Is there a bond in the 6hδ state of LiHe⁴⁺?

An electron in ℝ³ has H = −½Δ − 3/r_A − 2/r_B in atomic units, with A and B fixed R apart. In ξ = (r_A+r_B)/R and η = (r_B−r_A)/R, the level that becomes 6h in the united atom, 6hδ, has axial angular momentum m = 2, no node in ξ and 3 nodes in η. With its energy E(R), does W = E + 6/R have a well, or dip under its limit at infinite R?

Bounds are rounded outwards (lower ones down, upper ones up), with distances after "good to" rounded up. The percentage and the limit on t come from the printed numbers, and are rounded down.

3dδ, 4fδ, 5gδ and 6hδ never cross, so at large R they end at −1/2 (n = 3 on A), −9/32 (n = 4 on A), −2/9 (n = 3 on B) and −9/50 (n = 5 on A), 6hδ with parabolic numbers n₁ = 0, n₂ = 2. There W ≈ −9/50 + 4/R − 10/R² (uncertified), which repels at long range through the charges 2 and 2 of the fragments.

With E = −2p²/R², 2r_Ar_B(H−E) is the sum of X = −∂(ξ²−1)∂ + 4/(ξ²−1) + p²(ξ²−1) − 5Rξ on ξ > 1 and Y = −∂(1−η²)∂ + 4/(1−η²) + p²(1−η²) − Rη on |η| < 1. X's lowest eigenvalue α and Y's fourth β grow with p and cancel at the level, so 6hδ lies above a trial energy exactly when α + β > 0 there. On Laguerre and Legendre series, X and Y are diagonal plus a sum of squares. Dropping the squares beyond a cut gives exact floors under α and β, and zeroing the coefficients beyond it gives ceilings. At R = 25, cuts at N Laguerre and L Legendre terms give:
N | L | W ≥ | W ≤ | above −9/50?
2 | 5 | −0.449 | −0.014 | undecided
2 | 7 | −0.175 | −0.028 | yes
2 | 9 | −0.064 | −0.036 | yes
2 | 11 | −0.045 | −0.039 | yes
3 | 13 | −0.040 | −0.039 | yes

By the virial theorem the product RE falls as R grows, with slope −⟨−½Δ⟩. So a floor under E at R keeps W ≥ −9/50 inwards as far as (RE + 6)/(−9/50). From R = 150:
E(150) ≥ −0.194, so RW ≥ 150×(−0.194) + 6 = −23.1, good to 129.
E(129) ≥ −0.197, so RW ≥ 129×(−0.197) + 6 = −19.413, good to 108.
E(108) ≥ −0.2, so RW ≥ 108×(−0.2) + 6 = −15.6, good to 87.
E(87) ≥ −0.205, so RW ≥ 87×(−0.205) + 6 = −11.835, good to 66.
E(66) ≥ −0.213, so RW ≥ 66×(−0.213) + 6 = −8.058, good to 45.
E(45) ≥ −0.23, so RW ≥ 45×(−0.23) + 6 = −4.35, good to 25.
E(25) ≥ −0.28, so RW ≥ 25×(−0.28) + 6 = −1, good to 6.
E(6) ≥ −0.367, so RW ≥ 6×(−0.367) + 6 = 3.798, which isn't negative.
These 8 steps (90 ms) prove W ≥ −9/50 for all R ≤ 150. They exclude neither a well above −9/50 nor one beyond 150. The 4/R alone would allow steps of 4/(9/50) ≈ 22.2; the first is 21, and the shortest but the last 19.

At R = 25, E ≤ −0.2794 lies at least 0.0994 under −9/50, which is at least 41.4% of the repulsion 6/25. Multiplying both charges by t and dividing R by t multiplies E by t² and the repulsion by t³, so 6hδ would dip under its limit for t < 0.414.